A particle in an octomino

· · · A ·
B C D E F
G · · · ·
H · · · ·

A to H are unit squares. Bound the lowest eigenvalue λ of the continuum −∇² in the lettered region, with ψ = 0 on its walls. Then bound the probabilities of some well-occupied squares.

Bounds, including those on probabilities, are rounded outwards (lower ones down, upper ones up). Gaps and the probabilities' ranges come from the printed bounds.

Enlarging the region lowers λ, so the enclosing 5×4 box gives λ ≥ π²(1/25 + 1/16) ≥ 1.011. Rounding it into a disc of the same area 8 also lowers it (Faber–Krahn), so λ ≥ 2.4048²π/8 ≥ 2.271. Along a wall-to-wall chord of length ℓ, the kinetic energy is at least π²/ℓ² per unit probability. Summed over the axis-parallel chords through a point, 1/ℓ² is 1/25 + 1/9 = 34/225 in B; 1/25 + 1/4 = 29/100 in E; 1/25 + 1 = 26/25 in C, D and F; 1/9 + 1 = 10/9 in G and H; 1/4 + 1 = 5/4 in A. So λ ≥ 34π²/225 ≥ 1.491.

The inscribed 5×1 rectangle BCDEF gives λ ≤ 26π²/25 ≤ 10.27. A better trial state mixes the normalized ground states of three rectangles, each extended by zero: u₁ on BCDEF (5×1, level 10.27), u₂ on BGH (1×3, level 10.97) and u₃ on AE (1×2, level 12.34). Where they overlap, (∫uᵢuⱼ, ∫∇uᵢ·∇uⱼ) is (0.0624, 0.0931) for u₁u₂; (0.273, 0.785) for u₁u₃. These are rounded to the safe side, and ψ = 10u₁ + 3u₂ + 5u₃ has ∫ψ² ≥ 165.044 and ∫|∇ψ|² ≤ 1518.316, so λ ≤ 9.200.

Hersch's method gives each shared edge its own number p, and adds p∫ψ² over that edge to the energy on one side and −p∫ψ² on the other, which changes nothing in total. Each square then separates into intervals with these Robin coefficients at their ends (∞ at walls), and λ is at least the lowest square's level. The table gives each interval's two coefficients and its ground state, with rounded constants and coordinates measured within the square, and adds up the exact levels, each rounded down.

square | x ends: ground state | y ends: ground state | level ≥
A | (∞, ∞): sin(πx) | (−1.7, ∞): sinh(1.55(1−y)) | 9.86 − 2.42 = 7.44
B | (∞, 0.2): sin(1.69x) | (1.5, ∞): sin(2.17(1−y)) | 2.85 + 4.72 = 7.57
C | (−0.2, −1.3): cosh(1.49x − 0.14) | (∞, ∞): sin(πy) | −2.22 + 9.86 = 7.64
D | (1.3, −1.5): cosh(1.51x + 1.3) | (∞, ∞): sin(πy) | −2.29 + 9.86 = 7.57
E | (1.5, 1.7): cos(1.58x − 0.76) | (∞, 1.7): sin(2.22y) | 2.49 + 4.94 = 7.43
F | (−1.7, ∞): sinh(1.55(1−x)) | (∞, ∞): sin(πy) | −2.42 + 9.86 = 7.44
G | (∞, ∞): sin(πx) | (1.7, −1.5): sinh(1.49y + 1.4) | 9.86 − 2.23 = 7.63
H | (∞, ∞): sin(πx) | (∞, −1.7): sinh(1.55y) | 9.86 − 2.42 = 7.44

Hence λ ≥ 7.43, set by E. Subdividing tightens this. Each row below uses the optimal p on its grid for the lower bound, and Rayleigh–Ritz with piecewise biquadratic functions for the upper one. Graded parts grow as 1:3:5:… from both ends.

parts per side | numbers p | functions | lower | upper | gap/upper | time
1 | 7 | 15 | 7.46 | 8.34 | 11% | 7 ms
2 equal | 46 | 93 | 7.56 | 8.21 | 7.9% | 10 ms
4 equal | 220 | 441 | 7.81 | 8.14 | 4.1% | 30 ms
8 equal | 952 | 1905 | 7.96 | 8.11 | 1.8% | 0.1 s
8 graded | 952 | 1905 | 8.029 | 8.096 | 0.83% | 0.1 s
16 graded | 3952 | 7905 | 8.073 | 8.093 | 0.25% | 0.4 s

The certificate's 7.43 closes 89% of the gap between Faber–Krahn's 2.271 and the upper bound 8.093.

Add a potential ±v where the ground state has probability P. As a trial state it gives λ(±v) ≤ λ ± vP, so with λ ≤ 8.093, Hersch's lower bounds on λ(+v) and λ(−v) confine P.

place | v | λ(+v) ≥ | λ(−v) ≥ | proved range of P | best trial state
E | 1 | 8.671 | 7.403 | 57.8% to 69.0% | 63.9%
A | 2 | 8.298 | 7.730 | 10.2% to 18.2% | 13.8%
D | 1 | 8.170 | 7.918 | 7.7% to 17.5% | 12.5%
F | 2 | 8.202 | 7.848 | 5.4% to 12.3% | 8.5%